What an optimal P, Q and G certificate looks like

Example 1: pyridazine, in the valence orbitals of 6-31G

Pyridazine (C₄H₄N₂, SMILES c1ccnnc1, with its heavy atoms numbered from the left). Its nuclei are fixed at these points, in Å:
C1 0 −0.69 −1.17
C2 0 0.69 −1.17
C3 0 1.317 0.075
N4 0 0.649 1.212
N5 0 −0.649 1.212
C6 0 −1.317 0.075
H7 0 −1.263 −2.085
H8 0 1.263 −2.085
H9 0 2.394 0.17
H10 0 −2.394 0.17
We keep 30 electrons in 28 localized RHF/6-31G valence orbitals, freeze 12 core electrons and leave out everything beyond the span of the intrinsic atomic orbitals (built on a minimal ANO-RCC basis). Filled in Hartree–Fock: 1 = σ(C1–C2), 2 = π(C1–C2–C3), 3 = π(C1–C6–N5), 4 = σ(C1–C6), 5 = σ(C1–H7), 6 = σ(C2–C3), 7 = σ(C2–H8), 8 = σ(C3–N4), 9 = π(C3–N4–N5), 10 = σ(C3–H9), 11 = sp(N4), 12 = σ(N4–N5), 13 = sp(N5), 14 = σ(N5–C6), 15 = σ(C6–H10). Empty: 16 = σ*(C1–C2), 17 = π*(C1–C2–C3), 18 = π*(C1–C6–N5), 19 = σ*(C1–C6), 20 = σ*(C1–H7), 21 = σ*(C2–C3), 22 = σ*(C2–H8), 23 = σ*(C3–N4), 24 = π*(C3–N4–N5), 25 = σ*(C3–H9), 26 = σ*(N4–N5), 27 = σ*(N5–C6), 28 = σ*(C6–H10).

H is the Hamiltonian in these orbitals, defined by its integrals rounded to doubles, and E₀ is its lowest singlet energy, in this finite basis and not the continuum. Energies are in millihartree, measured from the Hartree–Fock energy, rounded to −262.52347 hartree. Hartree–Fock means the solution that our iterations reach, which need not be the lowest. Bounds are proved, rounding errors included, and other numbers are only computed. The bounds are rounded outwards, and the windows between them come from the printed numbers. A solve can stop short of its optimum, usually by under 0.1 millihartree, so two solves of the same program can differ slightly.

A lower bound L comes from a semidefinite program that writes H − L as a sum of squares, plus terms that vanish at this electron number and spin. The P, Q and G conditions supply the squares O†O in which O is a sum of terms a_p a_q (P), of terms a†_p a†_q (Q), or of terms a†_p a_q and a constant (G).

An upper bound comes from a trial state, for which we try two or more choices of orbitals and starting point, suggested by a rough solve of a larger program that also has squares of cubic operators, and keep the most promising. Apart from the bound, we compute the state's second-order perturbation correction, from a random sample of its terms if there are too many to sum.

A selected-CI trial state of about 2 million determinants in localized orbitals gives E₀ ≤ −387.9, and second-order perturbation theory would lower its energy by 5.4. P, Q and G give E₀ ≥ −567.3, so the window between the bounds is 179.4 wide.

Each condition splits into blocks by the spin of O. Singlet P has the terms b(p,q) = (a_p↑ a_q↓ + a_q↑ a_p↓)/√2 and b(p,p) = a_p↑ a_p↓, and singlet Q has their adjoints. Singlet G has e(p,q) = (a†_p↑ a_q↑ + a†_p↓ a_q↓)/√2. For a triplet block we show one spin component, which carries the weight of all three. Every term of G has its Hartree–Fock mean subtracted. A block's weight is the sum of its squared coefficients, its rank counts its orthogonal squares that weigh over 1 millihartree, and its slack is the mean of its squares in the trial state. The slacks add up to the window, apart from rounding. A spin multiplet of squares counts once in the rank, and in full in the weight.
block | rank | weight | slack
singlet P | 57 | 1800 | 6.49
triplet P | 21 | 3600 | 7.05
singlet Q | 93 | 5200 | 17.65
triplet Q | 37 | 4300 | 11.34
singlet G | 201 | 32000 | 105.22
triplet G | 106 | 10000 | 31.50

Let Z be a block's Gram matrix, so that its squares sum to Σ Z_AB A†B over its terms A and B. A term's weight is Z_AA. Completing the square on A splits off Z_AA O†O, with O = Σ_B (Z_AB/Z_AA) B. The bound is tight only if O nearly annihilates the ground state. If Hartree–Fock dominates that state, O is built mostly of terms that annihilate Hartree–Fock, and uses the other terms X to cancel what correlation leaves. If X is nearly orthogonal to the rest of those, its best coefficient is about −Σ_B c_B ⟨X†B⟩/⟨X†X⟩, where the c_B are the coefficients of the terms that annihilate Hartree–Fock. Below, means are in the trial state, in thousandths.

Singlet P. Here are some of its heaviest terms.
term | orbitals | weight
b(26,26) | σ*(N4–N5) | 140
b(27,27) | σ*(N5–C6) | 93
b(16,16) | σ*(C1–C2) | 83
b(21,21) | σ*(C2–C3) | 79
b(25,25) | σ*(C3–H9) | 72
b(20,20) | σ*(C1–H7) | 63
b(25,10) | σ*(C3–H9) and σ(C3–H9) | 37
b(18,18) | π*(C1–C6–N5) | 35

Complete the square on b(26,26). The largest term of O that doesn't annihilate Hartree–Fock is X = b(12,12), for σ(N4–N5), with ⟨X†X⟩ = 981. The largest that do are these.
term B | orbitals | coefficient | ⟨B†B⟩ | ⟨X†B⟩
b(26,26) | σ*(N4–N5) | 1.00 | 6.5 | −69
b(27,27) | σ*(N5–C6) | 0.27 | 4.7 | −6
b(23,23) | σ*(C3–N4) | 0.27 | 4.7 | −6
b(24,24) | π*(C3–N4–N5) | 0.20 | 19.1 | −6
b(24,18) | π*(C3–N4–N5) and π*(C1–C6–N5) | 0.13 | 7.9 | −2
b(18,18) | π*(C1–C6–N5) | 0.08 | 15.5 | −4
b(27,26) | σ*(N5–C6) and σ*(N4–N5) | 0.07 | 1.4 | 5
These suggest −(−1.00·69 − 0.27·6 − 0.27·6 − 0.20·6 − 0.13·2 − 0.08·4 + 0.07·5)/981 = 0.075 for the coefficient of X, and the certificate has 0.098.
With only the terms that annihilate Hartree–Fock, ⟨O†O⟩ would be 12.1. With all its terms it is 5.1.

Complete the square on b(25,25). The largest term of O that doesn't annihilate Hartree–Fock is X = b(10,10), for σ(C3–H9), with ⟨X†X⟩ = 986. The largest that do are these.
term B | orbitals | coefficient | ⟨B†B⟩ | ⟨X†B⟩
b(25,25) | σ*(C3–H9) | 1.00 | 8.1 | −87
b(21,21) | σ*(C2–C3) | 0.56 | 4.2 | −7
b(23,23) | σ*(C3–N4) | 0.53 | 4.7 | −8
b(23,21) | σ*(C3–N4) and σ*(C2–C3) | 0.28 | 0.85 | −7
b(25,21) | σ*(C3–H9) and σ*(C2–C3) | 0.19 | 0.85 | 6
b(24,17) | π*(C3–N4–N5) and π*(C1–C2–C3) | 0.14 | 7.5 | −8
b(24,24) | π*(C3–N4–N5) | 0.14 | 19.1 | −8
b(21,6) | σ*(C2–C3) and σ(C2–C3) | −0.10 | 9.5 | 0
These suggest −(−1.00·87 − 0.56·7 − 0.53·8 − 0.28·7 + 0.19·6 − 0.14·8 − 0.14·8)/986 = 0.100 for the coefficient of X, and the certificate has 0.140.
With only the terms that annihilate Hartree–Fock, ⟨O†O⟩ would be 16.3. With all its terms it is 5.2.

Triplet P. Here are some of its heaviest terms.
term | orbitals | weight
a16↑ a1↑ | σ*(C1–C2) and σ(C1–C2) | 390
a25↑ a10↑ | σ*(C3–H9) and σ(C3–H9) | 370
a20↑ a5↑ | σ*(C1–H7) and σ(C1–H7) | 360
a19↑ a4↑ | σ*(C1–C6) and σ(C1–C6) | 350
a23↑ a8↑ | σ*(C3–N4) and σ(C3–N4) | 180
a26↑ a12↑ | σ*(N4–N5) and σ(N4–N5) | 63
a23↑ a11↑ | σ*(C3–N4) and sp(N4) | 25
a19↑ a14↑ | σ*(C1–C6) and σ(N5–C6) | 18

Complete the square on a16↑ a1↑. The largest term of O that doesn't annihilate Hartree–Fock is X = a7↑ a5↑, for σ(C2–H8) and σ(C1–H7), with ⟨X†X⟩ = 979. The largest that do are these.
term B | orbitals | coefficient | ⟨B†B⟩
a16↑ a1↑ | σ*(C1–C2) and σ(C1–C2) | 1.00 | 2.3
a20↑ a5↑ | σ*(C1–H7) and σ(C1–H7) | 0.41 | 1.3
a22↑ a7↑ | σ*(C2–H8) and σ(C2–H8) | −0.41 | 1.4
a21↑ a6↑ | σ*(C2–C3) and σ(C2–C3) | −0.31 | 2.8
a19↑ a4↑ | σ*(C1–C6) and σ(C1–C6) | 0.31 | 2.8
a16↑ a6↑ | σ*(C1–C2) and σ(C2–C3) | −0.13 | 9.8
a16↑ a4↑ | σ*(C1–C2) and σ(C1–C6) | −0.13 | 9.8
a16↑ a5↑ | σ*(C1–C2) and σ(C1–H7) | −0.13 | 9.7
None of these overlaps much with X, whose coefficient is −0.005.
With only the terms that annihilate Hartree–Fock, ⟨O†O⟩ would be 2.1. With all its terms it is 2.3.

Complete the square on a23↑ a11↑. The largest term of O that doesn't annihilate Hartree–Fock is X = a13↑ a8↑, for sp(N5) and σ(C3–N4), with ⟨X†X⟩ = 984. The largest that do are these.
term B | orbitals | coefficient | ⟨B†B⟩ | ⟨X†B⟩
a23↑ a8↑ | σ*(C3–N4) and σ(C3–N4) | −2.15 | 3.6 | 7
a25↑ a10↑ | σ*(C3–H9) and σ(C3–H9) | −1.29 | 1.4 | 0
a23↑ a11↑ | σ*(C3–N4) and sp(N4) | 1.00 | 10.9 | 0
a25↑ a8↑ | σ*(C3–H9) and σ(C3–N4) | 0.45 | 10.2 | 1
a21↑ a6↑ | σ*(C2–C3) and σ(C2–C3) | 0.38 | 2.8 | 0
a23↑ a13↑ | σ*(C3–N4) and sp(N5) | −0.36 | 11.5 | −1
a27↑ a8↑ | σ*(N5–C6) and σ(C3–N4) | −0.31 | 11.9 | 5
These suggest −(−2.15·7 + 0.45·1 + 0.36·1 − 0.31·5)/984 = 0.016 for the coefficient of X, and the certificate has 0.034.
With only the terms that annihilate Hartree–Fock, ⟨O†O⟩ would be 25.2. With all its terms it is 25.9.

Singlet Q. Here are some of its heaviest terms.
term | orbitals | weight
b(11,11)† | sp(N4) | 340
b(6,6)† | σ(C2–C3) | 220
b(10,10)† | σ(C3–H9) | 220
b(1,1)† | σ(C1–C2) | 210
b(7,7)† | σ(C2–H8) | 210
b(8,8)† | σ(C3–N4) | 200
b(12,12)† | σ(N4–N5) | 170
b(14,13)† | σ(N5–C6) and sp(N5) | 98

Complete the square on b(11,11)†. The largest term of O that doesn't annihilate Hartree–Fock is X = b(24,24)†, for π*(C3–N4–N5), with ⟨X†X⟩ = 938. The largest that do are these.
term B | orbitals | coefficient | ⟨B†B⟩ | ⟨X†B⟩
b(11,11)† | sp(N4) | 1.00 | 2.3 | −34
b(11,8)† | sp(N4) and σ(C3–N4) | 0.29 | 0.57 | −5
b(12,11)† | σ(N4–N5) and sp(N4) | 0.25 | 0.46 | −7
b(8,8)† | σ(C3–N4) | 0.16 | 4.1 | −9
b(24,9)† | π*(C3–N4–N5) and π(C3–N4–N5) | −0.14 | 17.5 | −2
b(12,12)† | σ(N4–N5) | 0.14 | 5.2 | −6
b(26,12)† | σ*(N4–N5) and σ(N4–N5) | 0.14 | 10.6 | 0
b(23,8)† | σ*(C3–N4) and σ(C3–N4) | −0.12 | 9.4 | 0
These suggest −(−1.00·34 − 0.29·5 − 0.25·7 − 0.16·9 + 0.14·2 − 0.14·6)/938 = 0.042 for the coefficient of X, and the certificate has 0.083.
With only the terms that annihilate Hartree–Fock, ⟨O†O⟩ would be 5.0. With all its terms it is 4.6.

Triplet Q. Here are some of its heaviest terms.
term | orbitals | weight
a†26↑ a†12↑ | σ*(N4–N5) and σ(N4–N5) | 520
a†23↑ a†8↑ | σ*(C3–N4) and σ(C3–N4) | 380
a†24↑ a†9↑ | π*(C3–N4–N5) and π(C3–N4–N5) | 140
a†24↑ a†8↑ | π*(C3–N4–N5) and σ(C3–N4) | 130
a†21↑ a†6↑ | σ*(C2–C3) and σ(C2–C3) | 120
a†18↑ a†3↑ | π*(C1–C6–N5) and π(C1–C6–N5) | 110
a†16↑ a†1↑ | σ*(C1–C2) and σ(C1–C2) | 100
a†24↑ a†12↑ | π*(C3–N4–N5) and σ(N4–N5) | 100

Complete the square on a†26↑ a†12↑. Its largest terms are these.
term B | orbitals | coefficient | ⟨B†B⟩
a†26↑ a†12↑ | σ*(N4–N5) and σ(N4–N5) | 1.00 | 1.7
a†27↑ a†14↑ | σ*(N5–C6) and σ(N5–C6) | −0.32 | 1.7
a†23↑ a†8↑ | σ*(C3–N4) and σ(C3–N4) | −0.32 | 1.7
a†24↑ a†9↑ | π*(C3–N4–N5) and π(C3–N4–N5) | −0.28 | 11.9
a†26↑ a†14↑ | σ*(N4–N5) and σ(N5–C6) | 0.15 | 9.5
With only the terms that annihilate Hartree–Fock, ⟨O†O⟩ would be 2.1. With all its terms it is 2.1.

Singlet G. Here are some of its heaviest terms.
term | orbitals | weight
e(12,26) | σ*(N4–N5) → σ(N4–N5) | 880
e(8,23) | σ*(C3–N4) → σ(C3–N4) | 820
e(1,16) | σ*(C1–C2) → σ(C1–C2) | 740
e(4,19) | σ*(C1–C6) → σ(C1–C6) | 730
e(15,28) | σ*(C6–H10) → σ(C6–H10) | 670
e(5,5) | σ(C1–H7) | 480
e(7,7) | σ(C2–H8) | 480
e(26,26) | σ*(N4–N5) | 480

Complete the square on e(12,26). The largest term of O that doesn't annihilate Hartree–Fock is X = e(26,12), for σ(N4–N5) → σ*(N4–N5), with ⟨X†X⟩ = 988. The largest that do are these.
term B | orbitals | coefficient | ⟨B†B⟩ | ⟨X†B⟩
e(12,26) | σ*(N4–N5) → σ(N4–N5) | 1.00 | 14.7 | −69
e(13,13) | sp(N5) | −0.23 | 7.7 | 1
e(11,11) | sp(N4) | 0.23 | 7.8 | −1
e(27,27) | σ*(N5–C6) | −0.23 | 16.8 | 0
e(14,14) | σ(N5–C6) | −0.23 | 14.2 | 0
e(23,23) | σ*(C3–N4) | 0.23 | 16.8 | 0
These suggest −(−1.00·69 − 0.23·1 − 0.23·1)/988 = 0.070 for the coefficient of X, and the certificate has 0.130.
With only the terms that annihilate Hartree–Fock, ⟨O†O⟩ would be 36.9. With all its terms it is 3.4.

Complete the square on e(26,26). The largest term of O that doesn't annihilate Hartree–Fock is X = e(24,9), for π(C3–N4–N5) → π*(C3–N4–N5), with ⟨X†X⟩ = 950. The largest that do are these.
term B | orbitals | coefficient | ⟨B†B⟩ | ⟨X†B⟩
e(26,26) | σ*(N4–N5) | 1.00 | 20.9 | 0
e(12,12) | σ(N4–N5) | 0.91 | 17.3 | 0
e(13,13) | sp(N5) | 0.44 | 7.7 | 0
e(11,11) | sp(N4) | 0.44 | 7.8 | 1
e(8,23) | σ*(C3–N4) → σ(C3–N4) | −0.42 | 12.3 | −69
e(14,27) | σ*(N5–C6) → σ(N5–C6) | 0.42 | 12.3 | 2
e(16,16) | σ*(C1–C2) | −0.38 | 14.4 | 0
e(1,1) | σ(C1–C2) | −0.36 | 14.3 | 0
These suggest −(0.44·1 + 0.42·69 + 0.42·2)/950 = −0.032 for the coefficient of X, and the certificate has −0.131.
With only the terms that annihilate Hartree–Fock, ⟨O†O⟩ would be 45.3. With all its terms it is 12.9.

Triplet G. Here are some of its heaviest terms.
term | orbitals | weight
a†12↓ a26↑ | σ*(N4–N5) → σ(N4–N5) | 400
a†5↓ a20↑ | σ*(C1–H7) → σ(C1–H7) | 380
a†10↓ a25↑ | σ*(C3–H9) → σ(C3–H9) | 360
a†14↓ a27↑ | σ*(N5–C6) → σ(N5–C6) | 350
a†1↓ a16↑ | σ*(C1–C2) → σ(C1–C2) | 270
a†4↓ a19↑ | σ*(C1–C6) → σ(C1–C6) | 270
a†26↓ a26↑ | σ*(N4–N5) | 230
a†7↓ a7↑ | σ(C2–H8) | 220

Complete the square on a†12↓ a26↑. The largest term of O that doesn't annihilate Hartree–Fock is X = a†26↓ a12↑, for σ(N4–N5) → σ*(N4–N5), with ⟨X†X⟩ = 979. The largest that do are these.
term B | orbitals | coefficient | ⟨B†B⟩ | ⟨X†B⟩
a†12↓ a26↑ | σ*(N4–N5) → σ(N4–N5) | 1.00 | 5.9 | 69
a†8↓ a23↑ | σ*(C3–N4) → σ(C3–N4) | −0.27 | 4.6 | −7
a†14↓ a27↑ | σ*(N5–C6) → σ(N5–C6) | −0.27 | 4.6 | −7
a†9↓ a24↑ | π*(C3–N4–N5) → π(C3–N4–N5) | −0.14 | 21.4 | −15
a†13↓ a23↑ | σ*(C3–N4) → sp(N5) | 0.09 | 0.14 | 1
a†11↓ a27↑ | σ*(N5–C6) → sp(N4) | 0.09 | 0.15 | 1
a†3↓ a24↑ | π*(C3–N4–N5) → π(C1–C6–N5) | −0.09 | 3.1 | −3
These suggest −(1.00·69 + 0.27·7 + 0.27·7 + 0.14·15 + 0.09·1 + 0.09·1 + 0.09·3)/979 = −0.077 for the coefficient of X, and the certificate has −0.101.
With only the terms that annihilate Hartree–Fock, ⟨O†O⟩ would be 10.4. With all its terms it is 2.7.

Complete the square on a†5↓ a20↑. The largest term of O that doesn't annihilate Hartree–Fock is X = a†20↓ a5↑, for σ(C1–H7) → σ*(C1–H7), with ⟨X†X⟩ = 987. The largest that do are these.
term B | orbitals | coefficient | ⟨B†B⟩ | ⟨X†B⟩
a†5↓ a20↑ | σ*(C1–H7) → σ(C1–H7) | 1.00 | 8.3 | 86
a†1↓ a16↑ | σ*(C1–C2) → σ(C1–C2) | 0.24 | 4.4 | 8
a†4↓ a19↑ | σ*(C1–C6) → σ(C1–C6) | 0.23 | 4.5 | 8
a†20↓ a20↑ | σ*(C1–H7) | 0.11 | 2.5 | −2
a†5↓ a16↑ | σ*(C1–C2) → σ(C1–H7) | 0.05 | 0.52 | 4
a†1↓ a19↑ | σ*(C1–C6) → σ(C1–C2) | −0.05 | 0.47 | −4
These suggest −(1.00·86 + 0.24·8 + 0.23·8 − 0.11·2 + 0.05·4 + 0.05·4)/987 = −0.091 for the coefficient of X, and the certificate has −0.117.
With only the terms that annihilate Hartree–Fock, ⟨O†O⟩ would be 11.0. With all its terms it is 2.2.

Example 2: adenine with its C4–H13 bond stretched to 1.90 Å, in the valence orbitals of 6-31G

The definitions and methods carry over from above, with every symbol now referring to this example.

Adenine (C₅H₅N₅, SMILES Nc1ncnc2[nH]cnc12, with its heavy atoms numbered from the left), with its C4–H13 bond stretched from 1.08 to 1.90 Å. Its nuclei are fixed at these points, in Å:
N1 −1.77 −1.903 0
C2 −0.608 −1.228 0
N3 0.536 −1.917 0
C4 1.685 −1.261 0
N5 1.888 0.042 0
C6 0.75 0.736 0
N7 0.559 2.086 0
C8 −0.795 2.278 0
N9 −1.479 1.178 0
C10 −0.54 0.176 0
H11 −2.635 −1.395 0
H12 −1.753 −2.907 0
H13 3.247 −2.344 0
H14 1.281 2.786 0
H15 −1.233 3.257 0
We keep 50 electrons in 45 localized RHF/6-31G valence orbitals, freeze 20 core electrons and leave out everything beyond the span of the intrinsic atomic orbitals (built on a minimal ANO-RCC basis). Filled in Hartree–Fock: 1 = p(N1), 2 = σ(N1–C2), 3 = σ(N1–H11), 4 = σ(N1–H12), 5 = σ(C2–N3), 6 = π(C2–N3–C4), 7 = π(C2–C10–C6), 8 = σ(C2–C10), 9 = sp(N3), 10 = σ(N3–C4), 11 = σ(C4–N5), 12 = π(C4–N5–C6), 13 = σ(C4–H13), 14 = sp(N5), 15 = σ(N5–C6), 16 = σ(C6–N7), 17 = σ(C6–C10), 18 = p(N7), 19 = σ(N7–C8), 20 = σ(N7–H14), 21 = σ(C8–N9), 22 = π(C8–N9), 23 = σ(C8–H15), 24 = sp(N9), 25 = σ(N9–C10). Empty: 26 = σ*(N1–C2), 27 = σ*(N1–H11), 28 = σ*(N1–H12), 29 = σ*(C2–N3), 30 = π*(N3–C2–C10), 31 = σ*(C2–C10), 32 = σ*(N3–C4), 33 = π*(N3–C4–N5), 34 = σ*(C4–N5), 35 = σ*(C4–H13), 36 = σ*(N5–C6), 37 = π*(N5–C6–C10), 38 = σ*(C6–N7), 39 = σ*(C6–C10), 40 = σ*(N7–C8), 41 = σ*(N7–H14), 42 = σ*(C8–N9), 43 = π*(C8–N9), 44 = σ*(C8–H15), 45 = σ*(N9–C10).

Energies are in millihartree, measured from the Hartree–Fock energy, rounded to −464.14547 hartree.

A selected-CI trial state of about 500,000 determinants in localized orbitals gives E₀ ≤ −616.6, and second-order perturbation theory would lower its energy by 37.6. P, Q and G give E₀ ≥ −972.7, so the window between the bounds is 356.1 wide.

block | rank | weight | slack
singlet P | 95 | 2800 | 13.41
triplet P | 36 | 3000 | 6.48
singlet Q | 182 | 9000 | 34.84
triplet Q | 100 | 12000 | 21.52
singlet G | 405 | 55000 | 229.28
triplet G | 223 | 16000 | 50.50

Singlet P. Here are some of its heaviest terms.
term | orbitals | weight
b(42,42) | σ*(C8–N9) | 100
b(32,32) | σ*(N3–C4) | 100
b(34,34) | σ*(C4–N5) | 99
b(36,36) | σ*(N5–C6) | 99
b(26,26) | σ*(N1–C2) | 95
b(45,45) | σ*(N9–C10) | 93
b(38,38) | σ*(C6–N7) | 88
b(27,27) | σ*(N1–H11) | 85

Complete the square on b(42,42). The largest term of O that doesn't annihilate Hartree–Fock is X = b(21,21), for σ(C8–N9), with ⟨X†X⟩ = 986. The largest that do are these.
term B | orbitals | coefficient | ⟨B†B⟩ | ⟨X†B⟩
b(42,42) | σ*(C8–N9) | 1.00 | 3.9 | −55
b(45,45) | σ*(N9–C10) | 0.37 | 5.5 | −6
b(44,44) | σ*(C8–H15) | 0.34 | 7.0 | −4
b(43,43) | π*(C8–N9) | 0.34 | 19.1 | −7
b(40,40) | σ*(N7–C8) | 0.30 | 4.7 | −5
b(44,40) | σ*(C8–H15) and σ*(N7–C8) | 0.14 | 0.63 | −5
b(44,42) | σ*(C8–H15) and σ*(C8–N9) | −0.10 | 0.58 | −2
These suggest −(−1.00·55 − 0.37·6 − 0.34·4 − 0.34·7 − 0.30·5 − 0.14·5 + 0.10·2)/986 = 0.064 for the coefficient of X, and the certificate has 0.098.
With only the terms that annihilate Hartree–Fock, ⟨O†O⟩ would be 13.0. With all its terms it is 6.4.

Complete the square on b(27,27). The largest term of O that doesn't annihilate Hartree–Fock is X = b(3,3), for σ(N1–H11), with ⟨X†X⟩ = 989. The largest that do are these.
term B | orbitals | coefficient | ⟨B†B⟩ | ⟨X†B⟩
b(27,27) | σ*(N1–H11) | 1.00 | 7.0 | −79
b(28,28) | σ*(N1–H12) | 0.55 | 6.9 | −6
b(26,26) | σ*(N1–C2) | 0.47 | 4.6 | −6
b(28,26) | σ*(N1–H12) and σ*(N1–C2) | −0.17 | 0.88 | 6
b(28,27) | σ*(N1–H12) and σ*(N1–H11) | −0.08 | 0.95 | −2
These suggest −(−1.00·79 − 0.55·6 − 0.47·6 − 0.17·6 + 0.08·2)/989 = 0.087 for the coefficient of X, and the certificate has 0.118.
With only the terms that annihilate Hartree–Fock, ⟨O†O⟩ would be 13.8. With all its terms it is 4.9.

Triplet P. Here are some of its heaviest terms.
term | orbitals | weight
a31↑ a8↑ | σ*(C2–C10) and σ(C2–C10) | 300
a44↑ a23↑ | σ*(C8–H15) and σ(C8–H15) | 280
a39↑ a17↑ | σ*(C6–C10) and σ(C6–C10) | 270
a29↑ a5↑ | σ*(C2–N3) and σ(C2–N3) | 150
a34↑ a11↑ | σ*(C4–N5) and σ(C4–N5) | 150
a36↑ a15↑ | σ*(N5–C6) and σ(N5–C6) | 150
a42↑ a21↑ | σ*(C8–N9) and σ(C8–N9) | 150
a32↑ a10↑ | σ*(N3–C4) and σ(N3–C4) | 140

Complete the square on a31↑ a8↑. The largest term of O that doesn't annihilate Hartree–Fock is X = a9↑ a8↑, for sp(N3) and σ(C2–C10), with ⟨X†X⟩ = 987. The largest that do are these.
term B | orbitals | coefficient | ⟨B†B⟩ | ⟨X†B⟩
a31↑ a8↑ | σ*(C2–C10) and σ(C2–C10) | 1.00 | 1.8 | −3
a39↑ a17↑ | σ*(C6–C10) and σ(C6–C10) | 0.37 | 2.2 | 0
a45↑ a25↑ | σ*(N9–C10) and σ(N9–C10) | 0.30 | 2.3 | 0
a26↑ a2↑ | σ*(N1–C2) and σ(N1–C2) | −0.25 | 2.0 | 0
a29↑ a5↑ | σ*(C2–N3) and σ(C2–N3) | 0.21 | 2.2 | 0
a31↑ a25↑ | σ*(C2–C10) and σ(N9–C10) | −0.14 | 8.4 | 0
These suggest −(−1.00·3)/987 = 0.003 for the coefficient of X, and the certificate has 0.012.
With only the terms that annihilate Hartree–Fock, ⟨O†O⟩ would be 2.4. With all its terms it is 2.7.

Complete the square on a34↑ a11↑. The largest term of O that doesn't annihilate Hartree–Fock is X = a11↑ a9↑, for σ(C4–N5) and sp(N3), with ⟨X†X⟩ = 986. The largest that do are these.
term B | orbitals | coefficient | ⟨B†B⟩ | ⟨X†B⟩
a34↑ a11↑ | σ*(C4–N5) and σ(C4–N5) | 1.00 | 2.7 | 4
a36↑ a15↑ | σ*(N5–C6) and σ(N5–C6) | −0.54 | 2.2 | 0
a32↑ a10↑ | σ*(N3–C4) and σ(N3–C4) | −0.31 | 2.7 | 0
a34↑ a10↑ | σ*(C4–N5) and σ(N3–C4) | −0.27 | 9.7 | 0
a34↑ a14↑ | σ*(C4–N5) and sp(N5) | −0.21 | 9.3 | 0
a34↑ a15↑ | σ*(C4–N5) and σ(N5–C6) | −0.18 | 9.7 | 0
These suggest −(1.00·4)/986 = −0.004 for the coefficient of X, and the certificate has −0.013.
With only the terms that annihilate Hartree–Fock, ⟨O†O⟩ would be 3.4. With all its terms it is 3.6.

Singlet Q. Here are some of its heaviest terms.
term | orbitals | weight
b(24,24)† | sp(N9) | 330
b(14,14)† | sp(N5) | 290
b(9,9)† | sp(N3) | 280
b(23,23)† | σ(C8–H15) | 240
b(4,4)† | σ(N1–H12) | 240
b(3,3)† | σ(N1–H11) | 240
b(2,2)† | σ(N1–C2) | 230
b(20,20)† | σ(N7–H14) | 220

Complete the square on b(24,24)†. The largest term of O that doesn't annihilate Hartree–Fock is X = b(43,43)†, for π*(C8–N9), with ⟨X†X⟩ = 956. The largest that do are these.
term B | orbitals | coefficient | ⟨B†B⟩ | ⟨X†B⟩
b(24,24)† | sp(N9) | 1.00 | 1.4 | −21
b(24,21)† | sp(N9) and σ(C8–N9) | 0.28 | 0.34 | −1
b(25,24)† | σ(N9–C10) and sp(N9) | 0.24 | 0.33 | −6
b(21,21)† | σ(C8–N9) | 0.16 | 3.5 | −7
b(25,25)† | σ(N9–C10) | 0.14 | 4.9 | −5
These suggest −(−1.00·21 − 0.28·1 − 0.24·6 − 0.16·7 − 0.14·5)/956 = 0.026 for the coefficient of X, and the certificate has 0.071.
With only the terms that annihilate Hartree–Fock, ⟨O†O⟩ would be 3.7. With all its terms it is 5.3.

Triplet Q. Here are some of its heaviest terms.
term | orbitals | weight
a†41↑ a†20↑ | σ*(N7–H14) and σ(N7–H14) | 520
a†40↑ a†19↑ | σ*(N7–C8) and σ(N7–C8) | 500
a†38↑ a†16↑ | σ*(C6–N7) and σ(C6–N7) | 490
a†42↑ a†21↑ | σ*(C8–N9) and σ(C8–N9) | 470
a†32↑ a†10↑ | σ*(N3–C4) and σ(N3–C4) | 450
a†27↑ a†3↑ | σ*(N1–H11) and σ(N1–H11) | 450
a†34↑ a†11↑ | σ*(C4–N5) and σ(C4–N5) | 450
a†36↑ a†15↑ | σ*(N5–C6) and σ(N5–C6) | 440

Complete the square on a†41↑ a†20↑. Its largest terms are these.
term B | orbitals | coefficient | ⟨B†B⟩
a†41↑ a†20↑ | σ*(N7–H14) and σ(N7–H14) | 1.00 | 0.90
a†40↑ a†19↑ | σ*(N7–C8) and σ(N7–C8) | 0.27 | 1.3
a†38↑ a†16↑ | σ*(C6–N7) and σ(C6–N7) | −0.26 | 1.4
a†41↑ a†16↑ | σ*(N7–H14) and σ(C6–N7) | 0.16 | 9.0
a†41↑ a†19↑ | σ*(N7–H14) and σ(N7–C8) | 0.16 | 8.7
a†43↑ a†18↑ | π*(C8–N9) and p(N7) | −0.14 | 5.6
a†37↑ a†18↑ | π*(N5–C6–C10) and p(N7) | 0.14 | 5.8
a†38↑ a†19↑ | σ*(C6–N7) and σ(N7–C8) | 0.10 | 8.6
With only the terms that annihilate Hartree–Fock, ⟨O†O⟩ would be 0.96. With all its terms it is 1.0.

Singlet G. Here are some of its heaviest terms.
term | orbitals | weight
e(21,42) | σ*(C8–N9) → σ(C8–N9) | 860
e(2,26) | σ*(N1–C2) → σ(N1–C2) | 840
e(3,27) | σ*(N1–H11) → σ(N1–H11) | 830
e(4,28) | σ*(N1–H12) → σ(N1–H12) | 820
e(5,29) | σ*(C2–N3) → σ(C2–N3) | 820
e(16,38) | σ*(C6–N7) → σ(C6–N7) | 810
e(19,40) | σ*(N7–C8) → σ(N7–C8) | 800
e(25,45) | σ*(N9–C10) → σ(N9–C10) | 800

Complete the square on e(21,42). The largest term of O that doesn't annihilate Hartree–Fock is X = e(43,22), for π(C8–N9) → π*(C8–N9), with ⟨X†X⟩ = 970. The largest that do are these.
term B | orbitals | coefficient | ⟨B†B⟩ | ⟨X†B⟩
e(21,42) | σ*(C8–N9) → σ(C8–N9) | 1.00 | 11.2 | −74
e(22,43) | π*(C8–N9) → π(C8–N9) | 0.30 | 27.4 | −123
e(24,24) | sp(N9) | −0.23 | 4.7 | 0
e(45,45) | σ*(N9–C10) | −0.21 | 16.0 | 0
e(25,25) | σ(N9–C10) | −0.20 | 14.7 | 0
e(40,40) | σ*(N7–C8) | 0.18 | 15.0 | 0
e(23,23) | σ(C8–H15) | 0.18 | 16.2 | 0
These suggest −(−1.00·74 − 0.30·123)/970 = 0.114 for the coefficient of X, and the certificate has 0.169.
With only the terms that annihilate Hartree–Fock, ⟨O†O⟩ would be 33.5. With all its terms it is 6.4.

Complete the square on e(2,26). The largest term of O that doesn't annihilate Hartree–Fock is X = e(26,2), for σ(N1–C2) → σ*(N1–C2), with ⟨X†X⟩ = 992. The largest that do are these.
term B | orbitals | coefficient | ⟨B†B⟩ | ⟨X†B⟩
e(2,26) | σ*(N1–C2) → σ(N1–C2) | 1.00 | 10.5 | −62
e(4,4) | σ(N1–H12) | 0.26 | 15.5 | 0
e(3,3) | σ(N1–H11) | 0.25 | 15.5 | 0
e(28,28) | σ*(N1–H12) | 0.25 | 15.8 | 0
e(27,27) | σ*(N1–H11) | 0.25 | 15.9 | 0
e(1,30) | π*(N3–C2–C10) → p(N1) | 0.23 | 8.2 | −57
e(1,1) | p(N1) | 0.23 | 9.3 | −2
These suggest −(−1.00·62 − 0.23·57 − 0.23·2)/992 = 0.076 for the coefficient of X, and the certificate has 0.123.
With only the terms that annihilate Hartree–Fock, ⟨O†O⟩ would be 24.1. With all its terms it is 5.8.

Triplet G. Here are some of its heaviest terms.
term | orbitals | weight
a†10↓ a32↑ | σ*(N3–C4) → σ(N3–C4) | 360
a†11↓ a34↑ | σ*(C4–N5) → σ(C4–N5) | 360
a†20↓ a41↑ | σ*(N7–H14) → σ(N7–H14) | 360
a†4↓ a28↑ | σ*(N1–H12) → σ(N1–H12) | 350
a†21↓ a42↑ | σ*(C8–N9) → σ(C8–N9) | 350
a†5↓ a29↑ | σ*(C2–N3) → σ(C2–N3) | 340
a†15↓ a36↑ | σ*(N5–C6) → σ(N5–C6) | 340
a†25↓ a45↑ | σ*(N9–C10) → σ(N9–C10) | 330

Complete the square on a†10↓ a32↑. The largest term of O that doesn't annihilate Hartree–Fock is X = a†32↓ a10↑, for σ(N3–C4) → σ*(N3–C4), with ⟨X†X⟩ = 985. The largest that do are these.
term B | orbitals | coefficient | ⟨B†B⟩ | ⟨X†B⟩
a†10↓ a32↑ | σ*(N3–C4) → σ(N3–C4) | 1.00 | 4.0 | 57
a†5↓ a29↑ | σ*(C2–N3) → σ(C2–N3) | −0.30 | 4.3 | −6
a†11↓ a34↑ | σ*(C4–N5) → σ(C4–N5) | −0.18 | 4.0 | −3
a†6↓ a33↑ | π*(N3–C4–N5) → π(C2–N3–C4) | 0.18 | 6.2 | 12
a†32↓ a32↑ | σ*(N3–C4) | 0.11 | 5.9 | 3
These suggest −(1.00·57 + 0.30·6 + 0.18·3 + 0.18·12 + 0.11·3)/985 = −0.063 for the coefficient of X, and the certificate has −0.099.
With only the terms that annihilate Hartree–Fock, ⟨O†O⟩ would be 8.1. With all its terms it is 4.5.

Complete the square on a†20↓ a41↑. The largest term of O that doesn't annihilate Hartree–Fock is X = a†41↓ a20↑, for σ(N7–H14) → σ*(N7–H14), with ⟨X†X⟩ = 989. The largest that do are these.
term B | orbitals | coefficient | ⟨B†B⟩ | ⟨X†B⟩
a†20↓ a41↑ | σ*(N7–H14) → σ(N7–H14) | 1.00 | 6.8 | 78
a†19↓ a40↑ | σ*(N7–C8) → σ(N7–C8) | 0.27 | 4.6 | 7
a†16↓ a38↑ | σ*(C6–N7) → σ(C6–N7) | −0.27 | 4.8 | −7
a†41↓ a41↑ | σ*(N7–H14) | 0.19 | 2.2 | −3
a†18↓ a18↑ | p(N7) | −0.10 | 7.1 | 0
These suggest −(1.00·78 + 0.27·7 + 0.27·7 − 0.19·3)/989 = −0.082 for the coefficient of X, and the certificate has −0.110.
With only the terms that annihilate Hartree–Fock, ⟨O†O⟩ would be 9.5. With all its terms it is 3.0.